Boundary terms in a cluster bound for the depleted Kondo model on a two-dimensional net with triangles, four-rings, pentagons and three sites per cell at n = 1

Spin-½ electrons move on an infinite two-dimensional lattice with sites A, B and C in each cell. Each site i of kind B or C also has a localized spin ½, labelled i′. Each cell's bonds, with the far end's cell offset in brackets, are of four types:
  α: A–B
  β: B–C, B–C(1,1)
  γ: A–B(1,0), B–A(0,1)
  δ: A–A(1,1)
Coordination numbers are 5 for A and B, and 2 for C.

  H = −Σ_bonds t T_ij + Σ_sites J_K S_i·S_i′,

with T_ij = Σ_σ (c†_iσ c_jσ + h.c.), n_i = n_i↑ + n_i↓ and S_i the spin at i. Here t = 1; J_K = 0 on A; J_K = −4 on B and C. There is n = 1 electron per site, and e is the ground-state energy per site.

Take the clusters I = A00 B10 C10 A11 and II = A00 B00 B11 C11, with sites numbered 1 to 4 in that order. Sites are named by position, so B10 is site B of cell (1,0). Which equalities between the means of equivalent operators raise their lower bound on e most, starting from equal weights?

Bounds are rounded outwards (lower ones down, upper ones up). Gaps and percentages come from the printed numbers.

Averaging a ground state over the lattice's symmetries keeps its energy and gives equivalent terms equal means. So if a cluster operator h has the same total coefficient, for each type of term, as one cell of H − μ Σ n_i, then 3e − 3μ = ⟨h⟩, which is at least the lowest level λ of h over all sectors of particle number and Sᶻ. Each bound has its own best μ, and a cluster's means refer to a mixture of the lowest states of h with the right density. Cluster I has the bonds β 23, γ 12 24, δ 14. Cluster II has the bonds α 12, β 24 34. Equal weights on all their symmetric copies give
  h on I = −(2/3) T_23 − (T_12 + T_14 + T_24) − (4/3) S_2·S_2′ − 2 S_3·S_3′ − μ[(1/3)(n_1 + n_2 + n_4) + 0.5 n_3],
  h on II = −T_12 − (2/3)(T_24 + T_34) − (4/3)(S_2·S_2′ + S_3·S_3′) − 2 S_4·S_4′ − μ[(1/3)(n_1 + n_2 + n_3) + 0.5 n_4],
and, adding the two λ, e ≥ −2.8910 at μ ≈ 0.24. The largest sector has 173 states. Some of the means that should agree are (uncertified)
  S_2·S_2′ in I 0.083, S_2·S_2′ in II 0.076, S_3·S_3′ in II 0.152;
  S_3·S_3′ in I 0.121, S_4·S_4′ in II 0.141;
  T_23 in I 1.202, T_24 in II 0.671, T_34 in II 1.646;
  n_1 in I 0.774, n_4 in I 0.774, n_1 in II 1.000;
  n_2 in I 0.862, n_2 in II 0.999, n_3 in II 0.985;
  n_3 in I 1.388, n_4 in II 1.016.

Upper bounds come from trial states. Uncorrelated sites, filled at random so as to minimize just the on-site terms, have energy −2/3. A Fermi sea among frozen local spins (a net spin of 0.06 per site) gives e ≤ −1.8721. Separate strips holding 5/6 of the bonds, in matrix-product states of bond dimension 50, give e ≤ −1.7726. A gap is the distance from a lower bound to −1.8721, relative to the energy −2/3 + 1.8721 ≈ 1.2054 gained over the uncorrelated sites.

If operators F and G are equivalent in the lattice, a multiple of F − G may be added to h, and the best one forces ⟨F⟩ = ⟨G⟩. We write d_i = n_i↑ n_i↓ and Y_ij = Σ_σ (c†_iσ c_jσ + h.c.)(n_i,−σ − n_j,−σ)². For the five types of operator whose means disagree most, among simple ones on up to three orbitals, imposing just the most violated relation gives
  Y_34 in II − Y_24 in II, with mean 1.172: e ≥ −2.8124;
  n_2 T_34 in II − n_3 T_24 in II, with mean 0.982: e ≥ −2.8479;
  T_34 in II − T_24 in II, with mean 0.975: e ≥ −2.8260;
  n_4 S_2′·S_4′ in II − n_3 S_2′·S_3′ in I, with mean 0.736: e ≥ −2.8834;
  n_3 S_2′·S_4′ in II − n_2 S_3′·S_4′ in II, with mean 0.573: e ≥ −2.8856.
Each step below makes such trials and keeps the best, reoptimizing all coefficients. An arrow is a translation, and ~ another symmetry.
step | F | G | their sites | ⟨F⟩, ⟨G⟩ before | both after | lower bound | its rise as a share of the starting gap
1 | Y_34 in II | Y_24 in II | B11 C11 ~ B00 C11 | 1.556, 0.384 | 0.848 | −2.8124 | 7.7%
2 | n_1 in II | n_4 in I | A00 → A11 | 1.049, 0.755 | 0.871 | −2.8035 | 0.9%
3 | n_3 in I | n_4 in II | C10 → C11 | 1.369, 1.008 | 1.165 | −2.7921 | 1.1%
4 | n_3 n_4 in II | n_2 n_3 in I | B11 C11 → B10 C10 | 1.228, 0.817 | 0.965 | −2.7789 | 1.3%
5 | n_4 in I | n_1 in I | A11 → A00 | 0.922, 0.673 | 0.815 | −2.7691 | 1.0%
6 | d_2 T_34 in II | d_3 T_24 in II | B00 B11 C11 ~ B11 B00 C11 | 0.356, 0.189 | 0.319 | −2.7627 | 0.6%
7 | n_4 S_2′·S_3 in II | n_4 S_2·S_3′ in II | C11 B00 B11 ~ C11 B00 B11 | 0.134, 0.018 | 0.016 | −2.7595 | 0.3%
8 | n_3 S_2·S_4′ in II | n_2 S_3·S_4′ in II | B11 B00 C11 ~ B00 B11 C11 | −0.094, −0.191 | −0.115 | −2.7590 | 0.05%
9 | d_4 S_3′·S_4′ in II | d_3 S_2′·S_3′ in I | C11 B11 → C10 B10 | −0.016, −0.194 | −0.137 | −2.7523 | 0.7%

At step 5 the largest mismatch, 0.261 between n_4 T_12 in I and n_1 T_24 in I, would have gained 0.0026, against 0.0098 for the one kept. Steps 1, 4, 6, 7, 8 and 9 bring in operators that h did not contain. Rounded to three decimals, the final certificate, at μ = 0.394, adds to h
  0.381(Y_34 in II − Y_24 in II) + 0.445(n_1 in II − n_4 in I) + 0.409(n_3 in I − n_4 in II) + 0.254(n_3 n_4 in II − n_2 n_3 in I) + 0.222(n_4 in I − n_1 in I) + 0.125(d_2 T_34 in II − d_3 T_24 in II) + 0.116(n_4 S_2′·S_3 in II − n_4 S_2·S_3′ in II) + 0.193(n_3 S_2·S_4′ in II − n_2 S_3·S_4′ in II) + 0.195(d_4 S_3′·S_4′ in II − d_3 S_2′·S_3′ in I).
With 0, 1, 2, … electrons the lowest levels are about 0.00, −2.47, −4.73, −5.328, −5.329, −4.68, −4.04, −3.35, −2.32 on I; 0.00, −1.88, −3.69, −4.111, −4.110, −4.110, −3.42, −1.78, −0.24 on II. The proved minima give e ≥ [−5.3286 − 4.1108 + 0.394 × 3]/3 ≥ −2.7525. A separate certificate, not shown, has less rounded coefficients, and its own minima over all particle numbers give −2.7523.

Optimizing the weights of H's terms imposes 11 relations and gives −2.7377. Whole families (on any orbitals, primed or not), with P_ij = c†_i↑ c†_i↓ c_j↓ c_j↑ + h.c., X_ij = Σ_σ (c†_iσ c_jσ + h.c.) n_i,−σ, S_ij = ½ c†_i σ c_j + h.c. (σ being the Pauli matrices) and R_kij = c†_k↑ c†_k↓ (c_i↓ c_j↑ + c_j↓ c_i↑) + h.c., add to that:
family | more relations | lower bound | share of that gap closed
+ n_k S_i·S_j | 24 | −2.7250 | 1.5%
+ S_i·S_j | 11 | −2.7273 | 1.2%
+ d_k S_i·S_j | 24 | −2.7278 | 1.1%
+ S_k·S_ij | 9 | −2.7304 | 0.8%
+ Y_ij | 3 | −2.7350 | 0.3%
+ n_i d_j | 8 | −2.7352 | 0.3%
+ d_i | 5 | −2.7352 | 0.3%
+ X_ij | 8 | −2.7361 | 0.2%
+ d_k T_ij | 2 | −2.7370 | 0.1%
+ P_ij | 3 | −2.7370 | 0.1%
+ the families on up to two orbitals together | 44 | −2.7249 | 1.5%
+ the families on up to three orbitals together | 107 | −2.7193 | 2.1%
The first eight families' largest mismatches at the optimized weights are n_4 S_3′·S_4′ in II −0.274 against n_4 S_2′·S_4′ in II −0.737; S_3′·S_4′ in II −0.220 against S_2′·S_4′ in II −0.589; d_4 S_3′·S_4′ in II −0.074 against d_3 S_2′·S_3′ in I −0.246; S_2′·S_23 in I 0.107 against S_3′·S_34 in II 0.020; Y_34 in II 0.951 against Y_23 in I 0.879; n_3 d_2 in I 0.196 against n_4 d_3 in II 0.161; d_2 in II 0.225 against d_3 in II 0.192; X_24 in II 0.590 against X_23 in I 0.556.
The families d_i d_j, n_i n_j, n_k T_ij and R_kij, with ten relations in all, gain next to nothing alone and have no row. The last row took 7 s from a warm start, and the nine chosen relations reach 81% of its gain over their starting point.

The gap 0.8472 of the best bound splits among the terms of H by the difference of their uncertified means:
term | coefficient per site | mean in the bound | in the best trial state | part of the gap
S_i·S_i′ on B | −4/3 | 0.1001 | 0.1136 | −0.0180
S_i·S_i′ on C | −4/3 | 0.1276 | 0.1764 | −0.0651
T_ij on α bonds | −1/3 | 1.3466 | 0.6758 | 0.2236
T_ij on β bonds | −2/3 | 1.2481 | 0.8042 | 0.2959
T_ij on γ bonds | −2/3 | 0.9233 | 0.6259 | 0.1983
T_ij on δ bonds | −1/3 | 1.5579 | 0.9203 | 0.2125

Result: −2.7193 ≤ e ≤ −1.8721, a gap of 70%. The lower bound comes from adding the families on up to three orbitals together, by a separate certificate that is not shown.